Testing eleven moments of five fermion modes

The c are fermion operators, and n = c†c. Does any state have these means?
  (a) ⟨n₁⟩ = 0.12, ⟨n₂⟩ = 0.44, ⟨n₄⟩ = 0.76, ⟨n₅⟩ = 0.14, ⟨n₂n₃⟩ = 0.04, ⟨n₂n₄⟩ = 0.06, ⟨n₄n₅⟩ = 0.04, ⟨n₁c†₂c₃⟩ = 0.18, ⟨n₁c†₂c₄⟩ = 0.22, ⟨n₁c†₄c₅⟩ = 0.06, ⟨c†₂c†₄c₅c₃⟩ = −0.08
  (b) ⟨n₁⟩ = 0.82, ⟨n₂⟩ = 0.28, ⟨n₄⟩ = 0.72, ⟨n₅⟩ = 0.2, ⟨n₂n₃⟩ = 0.1, ⟨n₂n₄⟩ = 0.28, ⟨n₄n₅⟩ = 0.18, ⟨n₁c†₂c₃⟩ = 0.28, ⟨n₁c†₂c₄⟩ = 0.38, ⟨n₁c†₄c₅⟩ = 0.02, ⟨c†₂c†₄c₅c₃⟩ = 0.06
  (c) ⟨n₁⟩ = 0.44, ⟨n₂⟩ = 0.68, ⟨n₄⟩ = 0.42, ⟨n₅⟩ = 0.22, ⟨n₂n₃⟩ = 0.02, ⟨n₂n₄⟩ = 0.32, ⟨n₄n₅⟩ = 0, ⟨n₁c†₂c₃⟩ = 0.08, ⟨n₁c†₂c₄⟩ = −0.16, ⟨n₁c†₄c₅⟩ = −0.04, ⟨c†₂c†₄c₅c₃⟩ = 0.24
  (d) ⟨n₁⟩ = 0.34, ⟨n₂⟩ = 0.32, ⟨n₄⟩ = 0.5, ⟨n₅⟩ = 0.12, ⟨n₂n₃⟩ = 0.16, ⟨n₂n₄⟩ = 0.16, ⟨n₄n₅⟩ = 0.04, ⟨n₁c†₂c₃⟩ = 0.2, ⟨n₁c†₂c₄⟩ = −0.1, ⟨n₁c†₄c₅⟩ = −0.14, ⟨c†₂c†₄c₅c₃⟩ = 0.02

(a) For A = x₁·n₁ + x₂·c†₂c₄ + x₃·c†₃c₂ + x₄·c†₄c₅ with real x, every state has ⟨A†A⟩ = xᵀMx ≥ 0 (the G condition). Here Mᵢⱼ is the real part of ⟨Oᵢ†Oⱼ⟩, for the operators O in A. The given means are real, so the adjoint of each operator has the same mean:
  M₁₁ = ⟨n₁⟩; M₁₂ = ⟨n₁c†₂c₄⟩; M₁₃ = ⟨n₁c†₂c₃⟩; M₁₄ = ⟨n₁c†₄c₅⟩
  M₂₂ = ⟨n₄⟩ − ⟨n₂n₄⟩; M₂₃ = 0; M₂₄ = 0
  M₃₃ = ⟨n₂⟩ − ⟨n₂n₃⟩; M₃₄ = ⟨c†₂c†₄c₅c₃⟩
  M₄₄ = ⟨n₅⟩ − ⟨n₄n₅⟩
With the given numbers, M = [[0.12, 0.22, 0.18, 0.06], [0.22, 0.7, 0, 0], [0.18, 0, 0.4, −0.08], [0.06, 0, −0.08, 0.1]]. No principal 2 × 2 minor is negative. Completing squares,
  50xᵀMx = (1/35)(11x₁ + 35x₂)² + (1/5)(3x₁ − 4x₃ + 5x₄)² + (1/910)(26x₁ + 399x₃)² − (20559/130)x₃².

The squared forms are independent, so a negative coefficient makes xᵀMx negative for some x, and no state has these means. For example, A = 2n₁ − c†₃c₂ − c†₄c₅ demands 4⟨n₁⟩ + ⟨n₂⟩ + ⟨n₅⟩ − ⟨n₂n₃⟩ − ⟨n₄n₅⟩ − 4⟨n₁c†₂c₃⟩ − 4⟨n₁c†₄c₅⟩ + 2⟨c†₂c†₄c₅c₃⟩ ≥ 0, but 4·0.12 + 0.44 + 0.14 − 0.04 − 0.04 − 4·0.18 − 4·0.06 + 2·(−0.08) = −0.14.

(b) With the given numbers, M = [[0.82, 0.38, 0.28, 0.02], [0.38, 0.44, 0, 0], [0.28, 0, 0.18, 0.06], [0.02, 0, 0.06, 0.02]]. Completing squares,
  50xᵀMx = (1/22)(19x₁ + 22x₂)² + (x₁ + 3x₃ + x₄)² + (1/11418)(519x₁ + 242x₃)² − (2662/519)x₃².

No state has these means: A = n₁ − c†₂c₄ − 2c†₃c₂ + 2c†₄c₅ demands ⟨n₁⟩ + 4⟨n₂⟩ + ⟨n₄⟩ + 4⟨n₅⟩ − 4⟨n₂n₃⟩ − ⟨n₂n₄⟩ − 4⟨n₄n₅⟩ − 4⟨n₁c†₂c₃⟩ − 2⟨n₁c†₂c₄⟩ + 4⟨n₁c†₄c₅⟩ − 8⟨c†₂c†₄c₅c₃⟩ ≥ 0, but 0.82 + 4·0.28 + 0.72 + 4·0.2 − 4·0.1 − 0.28 − 4·0.18 − 4·0.28 − 2·0.38 + 4·0.02 − 8·0.06 = −0.22.

(c) With the given numbers, M = [[0.44, −0.16, 0.08, −0.04], [−0.16, 0.1, 0, 0], [0.08, 0, 0.66, 0.24], [−0.04, 0, 0.24, 0.22]]. Completing squares,
  50xᵀMx = (1/5)(−8x₁ + 5x₂)² + (1/11)(−2x₁ + 12x₃ + 11x₄)² + (1/2409)(68x₁ + 219x₃)² + (7574/1095)x₁².

No square has a negative coefficient, which proves nothing by itself. But the means are those of 4|11000⟩ + |10100⟩ − 2|10010⟩ + |10001⟩ + |01100⟩ + 4|01010⟩ + |01001⟩ + |00110⟩ + 3|00101⟩ (created in the order of the modes), of squared norm 50.

(d) With the given numbers, M = [[0.34, −0.1, 0.2, −0.14], [−0.1, 0.34, 0, 0], [0.2, 0, 0.16, 0.02], [−0.14, 0, 0.02, 0.08]]. Completing squares,
  50xᵀMx = (1/17)(−5x₁ + 17x₂)² + (1/4)(−7x₁ + x₃ + 4x₄)² + (1/124)(47x₁ + 31x₃)² − (7660/527)x₁².

No state has these means: A = n₁ − c†₃c₂ + c†₄c₅ demands ⟨n₁⟩ + ⟨n₂⟩ + ⟨n₅⟩ − ⟨n₂n₃⟩ − ⟨n₄n₅⟩ − 2⟨n₁c†₂c₃⟩ + 2⟨n₁c†₄c₅⟩ − 2⟨c†₂c†₄c₅c₃⟩ ≥ 0, but 0.34 + 0.32 + 0.12 − 0.16 − 0.04 − 2·0.2 + 2·(−0.14) − 2·0.02 = −0.14.